Replacing an exponential by a rational function for a Gaussian well in two dimensions

(a) A particle in two dimensions has H = −∇² + V with V = r²/4 − 40e^(−r²) (ħ²/2m = 1). E₀ is its lowest energy. Enclose E₀ using only rational arithmetic for the lower bound.
(b) As in (a), with V = r² − 40e^(−r²).
(c) As in (a), with V = 4r² − 40e^(−r²).

Bounds are rounded outwards (lower ones down, upper ones up). Gaps and percentages come from the rounded numbers as printed.

(a) The ground state has no node, so work among radial states. Here ∇²ψ = ψ″ + ψ′/r, with weight r.

For real W(r), integrating ‖ψ′ + Wψ‖² by parts gives H = A†A + U, with A = d/dr + W and U = V + div W − W², where div W = W′ + W/r (it is enough to treat ψ that vanish near r = 0). As A†A ≥ 0, E₀ ≥ inf U, and a number lies under U if the difference can be written with no negative term. Cutting the series of e^(r²) makes the well deeper, so V may be replaced by a rational function under it.

With V ≥ r²/4 − 40/(1 + r²) and W = 11r/(r² + 2),
  div W − W² = −11(11r² − 4)/(r² + 2)²
  (r² + 1)(r² + 2)²(U + 117/4) = r⁸/4 + 61r⁶/2 − 51r⁴/4 − 2r² + 1 = (r² − 1/3)²(r⁴/4 + 92r²/3 + 65/9) + (4/9)(r² − 2/3)² ≥ 0
so E₀ ≥ −117/4 = −29.25.

With V ≥ r²/4 − 40/(1 + r² + r⁴/2) and W = 35r/(3(r² + 2)),
  div W − W² = −35(35r² − 12)/(9(r² + 2)²)
  (r² + 2)²(r⁴ + 2r² + 2)(U + 431/15) = r¹⁰/4 + 907r⁸/30 + 3581r⁶/90 + 4532r⁴/45 − 1672r²/45 + 16/5 = (r² − 1/6)²(r⁶/4 + 16r⁴ + 224r²/5 + 576/5) + 859r⁸/60 + 227r⁶/720 ≥ 0
so E₀ ≥ −431/15 > −28.74.

Upper bound. With the true V, ψ = e^(−ar²/2) has ⟨H⟩ = a + 1/(4a) − 40(a/(a + 1)), least near a = 5.35. For a = 11/2, E₀ ≤ 11/2 + 1/22 − 40(11/13) = −4047/143 < −28.30.

So −28.74 ≤ E₀ ≤ −28.30, a gap of 8.3% of the kinetic energy (5.32). Numerically (uncertified) E₀ ≈ −28.324. On the same scale the lower bounds −29.25 and −28.74 miss it by 17% and 7.8%, and the upper by 0.45%.

(b) With V ≥ r² − 40/(1 + r²) and W = 11r/(r² + 2),
  div W − W² = −11(11r² − 4)/(r² + 2)²
  (r² + 1)(r² + 2)²(U + 465/16) = r⁸ + 545r⁶/16 − 123r⁴/16 − r²/2 + 1/4 = (r² − 1/4)²(r⁴ + 24r² + 4) + 169r⁶/16 + r⁴/4 ≥ 0
so E₀ ≥ −465/16 > −29.063.

With V ≥ r² − 40/(1 + r² + r⁴/2) and W = 12r/(r² + 2),
  div W − W² = −48(3r² − 1)/(r² + 2)²
  (r² + 2)²(r⁴ + 2r² + 2)(U + 86/3) = r¹⁰ + 104r⁸/3 + 42r⁶ + 292r⁴/3 − 136r²/3 + 16/3 = (289/3)(r² − 4/17)² + r¹⁰ + 104r⁸/3 + 42r⁶ + r⁴ ≥ 0
so E₀ ≥ −86/3 > −28.667.

With V ≥ r² − 40/(1 + r² + r⁴/2 + r⁶/6) and W = 137r/(6(r² + 4)),
  div W − W² = −137(137r² − 48)/(36(r² + 4)²)
  (r² + 4)²(r⁶ + 3r⁴ + 6r² + 6)(U + 343/12) = r¹² + 475r¹⁰/12 − 2897r⁸/18 + 425r⁶/12 + 718r⁴/3 + 1559r²/6 = r²(r² − 5/2)²(r⁶ + 535r⁴/12 + 1003r²/18 + 5095/144) + 3263r⁴/48 + 22289r²/576 ≥ 0
so E₀ ≥ −343/12 > −28.584.

Upper bound. With the true V, ψ = e^(−ar²/2) has ⟨H⟩ = a + 1/a − 40(a/(a + 1)), least near a = 5.43. For a = 11/2, E₀ ≤ 11/2 + 2/11 − 40(11/13) = −8055/286 < −28.164.

So −28.584 ≤ E₀ ≤ −28.164, a gap of 7.8% of the kinetic energy (5.41). Numerically (uncertified) E₀ ≈ −28.1835. On the same scale the lower bounds −29.063, −28.667 and −28.584 miss it by 16%, 8.9% and 7.4%, and the upper by 0.36%.

(c) With V ≥ 4r² − 40/(1 + r²) and W = 23r/(2(r² + 2)),
  div W − W² = −23(23r² − 8)/(4(r² + 2)²)
  (r² + 1)(r² + 2)²(U + 229/8) = 4r⁸ + 389r⁶/8 + 23r⁴/8 − 5r²/4 + 1/2 = (25/32)(r² − 4/5)² + 4r⁸ + 389r⁶/8 + 67r⁴/32 ≥ 0
so E₀ ≥ −229/8 = −28.625.

With V ≥ 4r² − 40/(1 + r² + r⁴/2) and W = 97r/(4(r² + 4)),
  div W − W² = −97(97r² − 32)/(16(r² + 4)²)
  (r² + 4)²(r⁴ + 2r² + 2)(U + 223/8) = 4r¹⁰ + 543r⁸/8 − 2773r⁶/16 + 621r⁴/8 + 303r²/8 = r²(r² − 4/3)²(4r⁴ + 1885r²/24 + 625/48) + 16r²(r² − 7/8)² + 155r⁴/216 + 535r²/216 ≥ 0
so E₀ ≥ −223/8 = −27.875.

Upper bound. With the true V, ψ = e^(−ar²/2) has ⟨H⟩ = a + 4/a − 40(a/(a + 1)), least near a = 5.75. For a = 17/3, E₀ ≤ 17/3 + 12/17 − 40(17/20) = −1409/51 < −27.627.

So −27.875 ≤ E₀ ≤ −27.627, a gap of 4.3% of the kinetic energy (5.73). Numerically (uncertified) E₀ ≈ −27.6427. On the same scale the lower bounds −28.625 and −27.875 miss it by 17% and 4.1%, and the upper by 0.27%.